B–H stretches of phosphine borane with 2 quanta

In phosphine borane (SMILES [BH3-][PH3+]), take 3 B–H bonds that share their B atom, namely those of the BH₃ group, and no other motion. With Δrᵢ a bond's extension and Morse parameters a = 1.66 Å⁻¹, let xᵢ = aᵢΔrᵢ ∈ ℝ, pᵢ = −i∂/∂xᵢ and yᵢ = 1 − exp(−xᵢ). Masses, angles and B3LYP/def2-SVP force constants, rounded, give in cm⁻¹

H = 50.3(p₁² + p₂² + p₃²) − 3.53(p₁p₂ + p₁p₃ + p₂p₃) + 31400(y₁² + y₂² + y₃²) + 510(y₁y₂ + y₁y₃ + y₂y₃).

With eigenvalues E₀ ≤ E₁ ≤ … counted by multiplicity, enclose the cluster E₄ to E₉, in which the bonds share 2 quanta. All claims are about this model, not about experiment.

Bounds, including derived ones and the highest Ritz value, are rounded outwards (lower ones down, upper ones up), and the fraction paid for each cross term is rounded up. Percentages come from the printed numbers.

Uncoupled, the Morse levels are 2513.500(v + ½) − 50.3(v + ½)². In products of those states the cluster's diagonal energies are 8460.0 for |200⟩, |020⟩, |002⟩; 8561.4 for |110⟩, |101⟩, |011⟩. Moving one quantum gives elements such as ⟨200|H|110⟩ = −43.6 and ⟨110|H|101⟩ = −31.9; for harmonic bonds 1 and 2 with a single quantum it would be −1.765·24.99 + 255/24.99 = −33.9, where 24.99 is √(31400/50.3). The eigenvalues of this block are the usual local-mode estimate, and are not bounds.

To count levels, pay for each cross term out of its two squares (2|ab| ≤ a² + b²). That leaves 0.928 of the pᵢ² terms and 0.982 of the yᵢ² terms, so H is at least a sum of Morse oscillators with levels 2399.433(v + ½) − 46.6784(v + ½)². It gives E₄ ≥ 8082.9, which is 299 too low. But it has just 10 states with at most 2 quanta, and the lowest of the others, |003⟩, proves E₁₀ ≥ 10202.2.

That is 1596 above the highest Ritz value in those 10 products, 8606.38, so Temple's inequality, with that Ritz vector's variance, gives E₉ ≥ 8597.39. For the other levels it would divide by spacings inside the cluster. Lehmann's method needs only the outer gap: if (H − λ)(H − 10202.2) is negative on a j-dimensional space, then E_(10−j) > λ. The table gives the distance between Lehmann's and Ritz's bounds before rounding, for three levels and for the widest in the cluster, which is also given relative to the cluster's spread of 222.

quanta in the basis | functions | E₀ | E₄ | E₉ | widest | widest/spread | time
≤ 2 | 10 | 0.11 | 18 | 9.0 | 18 | 8.1% | 40 ms
≤ 4 | 35 | 0.00093 | 2.5 | 1.1 | 2.5 | 1.1% | 60 ms
≤ 6 | 84 | 1.6×10⁻⁵ | 0.024 | 0.018 | 0.024 | 0.011% | 100 ms
≤ 8 | 165 | 6.7×10⁻⁷ | 0.00068 | 0.00044 | 0.00068 | 0.00031% | 400 ms

The best enclosures are 3731.38922 ≤ E₀ ≤ 3731.38923 and the following. The last column is the Ritz state's weight on products with all quanta in one bond, uncertified.

level | enclosure | block's eigenvalue | which is | weight
E₄ | [8381.83004, 8381.83073] | 8388.01 | too high | 0.61
E₅, E₆ | [8443.68566, 8443.68629] | 8448.13 | too high | 0.91
E₇ | [8563.97426, 8563.97487] | 8567.08 | too high | 0.39
E₈, E₉ | [8603.36209, 8603.36255] | 8606.36 | too high | 0.08

The same calculation encloses the lower clusters. The lowest 3 levels of a cluster span [97.446, 97.447] with 1 quantum and [61.854, 61.857] with 2. So for these B–H bonds the span provably shrinks from 1 to 2 quanta.

Gaps and ratios use the printed bounds unless stated. Intermediate decimals and uncertified values are each rounded from full precision.